Second-order bounds on the dipole moment μ_z of triplet MgN⁺

MgN⁺ has a bond of 2.04 Å, with z pointing from Mg to N. Ĥ is the Coulomb Hamiltonian of 6 electrons (12 more are frozen) in 8 orbitals: 5σ² 6σ² 2π² of Hartree–Fock (ROHF) in cc-pVTZ, and the 4 virtual combinations closest to the ANO-RCC-MB space. Its rounded integrals define a finite-basis problem, not the continuum one. Energies are in Eh, with totals counted from E(ROHF) = −253.729 Eh. The spin-averaged Fock levels are 5σ −1.121 (88% on N), 6σ −0.579 (79% on N), 2π −0.339 (97% on N), 7σ −0.250 (88% on Mg), 3π −0.122 (97% on Mg) and 8σ 0.031 (79% on Mg). Percentages are uncertified weights of orbitals on atoms and, below, of vectors in excitations i → a of the ROHF determinant (only the largest are listed).

ψ is the lowest of 384 ³A₂ states (in C₂v), and A is the dipole moment μ_z, Σqz over all charges q, about the centre of nuclear charge (in D). Operators are projected on these states. Enclose ⟨A⟩ in ψ with a width quadratic in the error of the trial states φ: Ritz vectors in the Hartree–Fock determinant's Krylov spaces. A sharp floor under the second level may be used. Bounds are rounded outwards. Widths are taken from the printed bounds; other table entries, intermediate steps and diagnostics use unrounded values.

As exceptions, shares of the width and ratios quoted in the text come from the printed numbers. The bound s on the sine of φ's angle to ψ is rounded up.

The one-electron matrix of A has the rounded eigenvalues −8.2, −5.98 (×2), −4.35, −0.08, 3.74 (×2), 8.73, and the frozen electrons add 23.76. Filling the unrounded ones from either end with 4 up spins and 2 down spins gives A₋ = −15 ≤ A ≤ A₊ = 52.4. The second ³A₂ level (78% 6σ → 7σ), rounded down, is β = 0.058. A verified Cholesky factorization of Ĥ − β plus a rank-one term proves that only ψ lies below it (this step needs the whole matrix, and is not timed below). Let E and a be the means in φ, r = (Ĥ − E)φ, σ = ‖r‖ and f = (A − a)φ. By Temple and Eckart, the sine of φ's angle to ψ is at most s = σ/√(σ² + (β − E)²).

For x ⊥ φ, subtracting [Ĥ, |x⟩⟨φ| − |φ⟩⟨x|] from A leaves ⟨A⟩ unchanged since ψ is an eigenstate (the hypervirial theorem). In φ, the mean becomes a′ = a − 2⟨r, x⟩ and the spread ρ = ‖f − Kx‖, where K is Ĥ − E projected off φ. Splitting ψ along and across φ then puts ⟨A⟩ between a′ ∓ 2sρ + s²(A∓ − a′ ∓ 2σ‖x‖), and solving Kx ≈ f removes the term linear in s.

Krylov 16 has E = −0.0419 and σ = 0.003129, so s = 0.003129/√(0.003129² + 0.0999²) ≈ 0.0314. It has a = −5.2794, ‖f‖ = 6.164 and ⟨r, f⟩ = 0.00237. On f, K has mean 0.17734 and root mean square 0.22155, so the best multiple is x = (0.17734/0.22155²) f = 3.61 f, with ρ = 6.164×√(1 − (0.17734/0.22155)²) ≈ 3.69. With x minimizing ρ among m vectors f, Kf, …:
m | ms | ρ | ‖x‖ | a′ | 2sρ | lower | upper
0 | – | 6.16 | 0 | −5.2794 | 0.386 | −5.68 | −4.83
1 | 1 | 3.69 | 22.3 | −5.2965 | 0.231 | −5.54 | −5.00
2 | 4 | 3.03 | 28.1 | −5.2986 | 0.190 | −5.50 | −5.05
4 | 7 | 1.83 | 38.3 | −5.3033 | 0.115 | −5.43 | −5.13
8 | 10 | 0.750 | 46.0 | −5.3018 | 0.0470 | −5.36 | −5.19
16 | 14 | 0.0783 | 48.7 | −5.2981 | 0.00491 | −5.313 | −5.236
32 | 20 | 3.44×10⁻⁵ | 48.7 | −5.2981 | 2.15×10⁻⁶ | −5.308 | −5.241

At m = 16 the bounds are −5.2981 − 0.00491 − 0.000981×(9.70 + 0.30) and −5.2981 + 0.00491 + 0.000981×(57.70 + 0.30). The two terms in ρ are then 13% of the width, against 91% at m = 0. The last x is 78% 6σ → 7σ, 11% ROHF and 7.3% 6σ² → 7σ², and its largest contributions to a′ − a are −0.025 (6σ → 7σ), 0.0077 (6σ² → 7σ²) and 0.0035 (5σ → 8σ).

Diagonalization gives −5.29796, from which these errors are counted. Each row uses the first m within 15% of its best width, and the last column divides its width by 2.99, the distance from ROHF's −8.29 to the uncertified true −5.30 (A₋ or A₊ marks a bound no better than that):
φ | dimension | σ | s | error of a | of the last a′ | width at m = 0 | m used | lower | upper | relative width
ROHF | 1 | 0.155 | 0.937 | −3.0 | 1.0 | 67 | 0 | A₋ | A₊ | 23
Krylov 2 | 2 | 0.0930 | 0.752 | −2.8 | −0.14 | 50 | 0 | A₋ | 35 | 17
Krylov 4 | 4 | 0.0624 | 0.565 | −2.3 | −0.25 | 33 | 8 | −12 | 16 | 9.4
Krylov 6 | 6 | 0.0586 | 0.528 | −1.7 | −0.18 | 31 | 8 | −11 | 13 | 8.0
Krylov 8 | 8 | 0.0398 | 0.378 | −0.74 | −0.066 | 19 | 8 | −9 | 4 | 4.3
Krylov 12 | 12 | 0.0121 | 0.121 | 0.016 | −0.0031 | 4.1 | 16 | −5.5 | −4.4 | 0.37
Krylov 16 | 16 | 0.00313 | 0.0314 | 0.019 | −0.00011 | 0.85 | 16 | −5.313 | −5.236 | 0.026
Krylov 24 | 24 | 0.000174 | 0.00175 | 0.0018 | −7.8×10⁻⁷ | 0.044 | 32 | −5.29800 | −5.29778 | 7.4×10⁻⁵

For ROHF and Krylov 2 the commutator gains less than 15%. From Krylov 2 to Krylov 24, s falls 430-fold, the plain width 1100-fold and the corrected one 230000-fold. The ROHF value, −8.289201, is first excluded by Krylov 12, and Krylov 24 proves that correlation in this space raises ⟨A⟩ by 2.99120 to 2.99143 D. ⟨A⟩ is negative, as Krylov 12 is the first to prove. Of the uncertified shift, 2.99, changes of occupation (chiefly 5σ −0.010, 6σ −0.213, 7σ +0.184, 3π +0.012 and 8σ +0.036) supply 2.29. The other 0.70 is off-diagonal, A_pq times the density matrix, with its largest terms from 6σ–7σ (2×3.59×0.191 ≈ 1.4) and 7σ–8σ (2×3.68×(−0.0617) ≈ −0.45).

Changing Mg–N from 2.04 Å, with new orbitals, Krylov 24 gives:
Mg–N | ROHF | range | s | m | ρ | a′ | lower | upper
1.80 Å | −8.06 | [−13.3, 47.3] | 0.00074 | 32 | 1.0×10⁻⁵ | −5.979130 | −5.979134 | −5.979100
2.40 Å | −8.07 | [−17.5, 60] | 0.0035 | 32 | 5.0×10⁻⁵ | −4.34416 | −4.34432 | −4.34340
2.80 Å | −7.38 | [−20.3, 68.4] | 0.0037 | 32 | 5.4×10⁻⁵ | −4.3701 | −4.3704 | −4.3691
3.30 Å | −6.29 | [−24, 79] | 0.0042 | 32 | 3.7×10⁻⁵ | −5.2133 | −5.2137 | −5.2118

So ⟨A⟩ is higher at 2.40 Å than at any other value shown.